The one-dimensional soft-Coulomb model of H₅⁺

Four electrons on a continuous line repel by w(r) = 1/√(r² + 1), in atomic units. Fixed nuclei of charges 1, 1, 1, 1 and 1 at x = −4.5, −3, 0, 1.5 and 4.5 attract each with v(x) = −1/√((x + 4.5)² + 1) − 1/√((x + 3)² + 1) − 1/√(x² + 1) − 1/√((x − 1.5)² + 1) − 1/√((x − 4.5)² + 1). E is the lowest singlet, and E′ the second singlet. Nuclear repulsion is not included.

Bounds, including those on v and orbital energies, are rounded outwards (lower ones down, upper ones up). Gaps come from the printed numbers.

Cutting the line at ±14 with Neumann conditions can only lower E, and v ≥ −0.385 outside. With one, two, three or four electrons out there, their repulsion dropped and the rest bounded as below, the energy is at least −5.017 − 0.385 = −5.402, −3.801 − 2 × 0.385 = −4.571, −2.104 − 3 × 0.385 = −3.259 or −4 × 0.385 = −1.540. So a lower bound for |x| < 14 holds on the whole line, up to −5.402.

At the nuclei, v(−4.5) = −1 − 1/√3.25 − 1/√21.25 − 1/√37 − 1/√82 = −2.046, v(−3) = −1/√3.25 − 1 − 1/√10 − 1/√21.25 − 1/√57.25 = −2.220, v(0) = −1/√21.25 − 1/√10 − 1 − 1/√3.25 − 1/√21.25 = −2.305, v(1.5) = −1/√37 − 1/√21.25 − 1/√3.25 − 1 − 1/√10 = −2.252 and v(4.5) = −1/√82 − 1/√57.25 − 1/√21.25 − 1/√10 − 1 = −1.776. Inside the cuts, orbitals 1 to 6 have energies of at least −2.104, −1.943, −1.651, −1.445, −1.226, −0.946. Dropping w gives E ≥ −2 × 2.104 − 2 × 1.943 = −8.094.

A preliminary trial state gives E ≤ −5.85. Bazley's inequality w ≥ P[P(w + c)⁻¹P]⁻¹P − c holds for any projection P and shift c > 0. If P keeps the orbital products with energy under the cutoff −5.85 + 6c, all others stay at or above −5.85, and a finite matrix gives the bound. Projected singly, the pairs in the orbitals (1,1,2,2), even or odd under exchange, would trade means for harmonic means:
pair | number | ⟨w⟩ | 1/⟨1/(w + 0.02)⟩ − 0.02
(1,1) even | 1 | 0.608 | 0.486
(1,2) odd | 3 | 0.391 − 0.108 ≈ 0.283 | 0.250
(1,2) even | 1 | 0.391 + 0.108 ≈ 0.499 | 0.367
(2,2) even | 1 | 0.562 | 0.389
First order is about −8.094 + 0.608 + 3 × 0.283 + 0.499 + 0.562 ≈ −5.576. The cutoff −5.73 keeps 180 singlets and gives −5.873. The best trial state's main configurations in the first eight orbitals have these uncertified weights.
orbitals | energy | in that matrix's lowest state | in the best trial state
(1,1,2,2) | −2 × 2.104 − 2 × 1.943 = −8.094 | 0.4387 | 0.4270
(1,1,2,4) | −2 × 2.104 − 1.943 − 1.445 = −7.596 | 0.1809 | 0.1833
(1,2,2,3) | −2.104 − 2 × 1.943 − 1.651 = −7.641 | 0.1841 | 0.1809
(1,2,2,4) | −2.104 − 2 × 1.943 − 1.445 = −7.435 | 0.0504 | 0.0516
(1,1,2,3) | −2 × 2.104 − 1.943 − 1.651 = −7.802 | 0.0441 | 0.0468
(1,2,2,5) | −2.104 − 2 × 1.943 − 1.226 = −7.216 | 0.0207 | 0.0210
(1,1,2,6) | −2 × 2.104 − 1.943 − 0.946 = −7.097 | 0.0144 | 0.0152
all others | – | 0.0667 | 0.0742

Rayleigh–Ritz with walls at ±14 gives upper bounds, and gaps are relative to w's effect, 2.23.
c | cutoff | Neumann states | lower | upper | gap | time
0.02 | −5.73 | 180 | −5.873 | −5.860 | 0.58% | 90 ms
0.15 | −4.95 | 517 | −5.8669 | −5.8626 | 0.19% | 0.31 s
0.3 | −4.05 | 1387 | −5.8650 | −5.8631 | 0.085% | 2.3 s
So −5.8650 ≤ E ≤ −5.8631. Removing electrons in turn (the least spin is lowest, by Lieb–Mattis) leaves H₅²⁺ in [−5.01576, −5.01498], costing 0.84734 to 0.85002, then H₅³⁺ in [−3.80021, −3.80020], costing 1.21477 to 1.21556, then H₅⁴⁺ in [−2.10396, −2.10395], costing 1.69624 to 1.69626.

The same method encloses the other state.
state | bound without w (inside the cuts) | main orbitals and weight | lower | upper | minus E
second singlet | −7.802 | (1,1,2,3), 27% | −5.7181 | −5.7161 | [0.1450, 0.1489]

Moving the five nuclei gives:
spacings | nuclear repulsion | that plus E | E′ − E
0.5, 2, 0.5, 2 | 4.5267 | [−2.8080, −2.8046] | [0.3762, 0.3855]
1, 2.5, 1, 2.5 | 3.5039 | [−3.0105, −3.0063] | [0.2366, 0.2456]
1.5, 3, 1.5, 3 | 2.79964 | [−3.0654, −3.0634] | [0.1450, 0.1489]
2, 3.5, 2, 3.5 | 2.3137 | [−3.0369, −3.0327] | [0.0853, 0.0943]
3, 4.5, 3, 4.5 | 1.7072 | [−2.9053, −2.9028] | [0.0306, 0.0364]
So along this path the total has a local minimum between (1, 2.5, 1, 2.5) and (2, 3.5, 2, 3.5).